A particle in a polyiamond of 19 triangles

·· ·· ·· ▲A ·· ▲B ·· ·· ··
·· ·· ·· ▼C ▲D ▼E ▲F ▼G ▲H
·· ▲I ▼J ▲K ▼L ▲M ▼N ▲O ··
▲P ▼Q ▲R ·· ·· ·· ·· ▼S ··

These equilateral triangles of side 1 are joined along their common edges. Bound the lowest eigenvalue λ₁ of the continuum −∇² with hard walls. Where is the particle?

Bounds are rounded outwards (lower ones down, upper ones up), and the tabulated levels μ are rounded down. Gaps come from the printed bounds.

The area is 19√3/4, so Faber–Krahn gives λ₁ ≥ 2.208. Along the three lattice directions, chord lengths ℓ are at most (4, 3, 3) in L; (3, 3, 3) in D and E; (4, 3, 2) in M and N. Each chord costs at least π²/ℓ², |∇ψ|² is 2/3 of the three squared derivatives' sum, and no triangle, listed or not, has a smaller Σ1/ℓ² than the first, so λ₁ ≥ (2π²/3)(1/16 + 1/9 + 1/9) ≥ 1.873.

Crouzeix–Raviart functions are linear on each triangle and match only at edge midpoints. Their lowest level μ obeys μu = 16u − 4s, where s sums u over the other edges of an edge's two triangles. By Collatz–Wielandt, the largest s/u for any positive u on the 19 inner edges bounds μ from below:

edge | u | s | s/u ≤
AC | 20 | 61 | 3.050
BE | 58 | 92 + 92 = 184 | 3.173
CD | 61 | 20 + 92 + 83 = 195 | 3.197
DE | 92 | 58 + 61 + 83 + 92 = 294 | 3.196
DL | 83 | 61 + 92 + 51 + 61 = 265 | 3.193
EF | 92 | 58 + 92 + 61 + 83 = 294 | 3.196
FG | 61 | 92 + 83 + 20 = 195 | 3.197
FN | 83 | 92 + 61 + 61 + 51 = 265 | 3.193
GH | 20 | 61 | 3.050
IJ | 8 | 4 + 19 = 23 | 2.875
IQ | 4 | 8 + 2 + 2 = 12 | 3.000
JK | 19 | 8 + 51 = 59 | 3.106
KL | 51 | 83 + 19 + 61 = 163 | 3.197
LM | 61 | 83 + 51 + 61 = 195 | 3.197
MN | 61 | 83 + 61 + 51 = 195 | 3.197
NO | 51 | 83 + 61 + 16 = 160 | 3.138
OS | 16 | 51 | 3.188
PQ | 2 | 4 + 2 = 6 | 3.000
QR | 2 | 4 + 2 = 6 | 3.000

So μ ≥ 16 − 4×195/61 = 196/61, from CD, FG, LM and MN. Liu's bound 1/λ₁ ≤ 1/μ + (0.1893h)² allows for what such functions miss on triangles of side h. With h = 1 it gives λ₁ ≥ 2.881. From above, take a continuous piecewise linear ψ with these values on the lattice with h = 1/2, where dots lie on the wall:

                 ·       ·
               ·   ·   ·   ·
             ·   1   ·   4   ·   ·   ·
               ·   4   8   8   4   1   ·
         ·   ·   ·   8  11   8   ·   ·   ·
       ·   0   1   4   7   7   4   ·
     ·   0   ·   ·   ·   ·   ·   1   ·
   ·   0   0   ·               ·   ·
 ·   ·   ·   ·   ·               ·

With Σψ² = 559 and Σψψ′ = 1187 over neighbouring pairs, λ₁ ≤ 32(1677 − 1187)/(1677 + 1187) ≤ 5.475. On finer meshes, the same two methods give:

h | edges | μ | lower | upper | gap/upper | time
1/2 | 95 | 4.033 | 3.892 | 5.465 | 29% | 10 ms
1/4 | 418 | 4.3608 | 4.318 | 4.866 | 11% | 20 ms
1/8 | 1748 | 4.4907 | 4.479 | 4.683 | 4.4% | 40 ms
1/16 | 7144 | 4.542 | 4.539 | 4.620 | 1.8% | 0.2 s (also bounding λ₂ to λ₅)

Given λ₂ ≥ 9.81 from the last mesh, Lehmann–Goerisch with 2453 quartic functions narrows this to 4.57890 ≤ λ₁ ≤ 4.57923.

From the largest down, the probabilities in the best trial state, and in brackets those of the Crouzeix–Raviart eigenvector at h = 1 (both uncertified), are D 18.2% (17.3%), E 17.9% (18.4%), F 17.7% (17.2%), L 14.8% (12.0%), N 14.7% (11.7%), M 10.0% (6.7%), C 1.6% (3.7%), G 1.5% (3.7%), K 1.2% (2.6%), O 1.1% (2.5%), B 0.9% (3.0%), J 0.1% (0.3%) and the other seven together 0.3% (0.9%).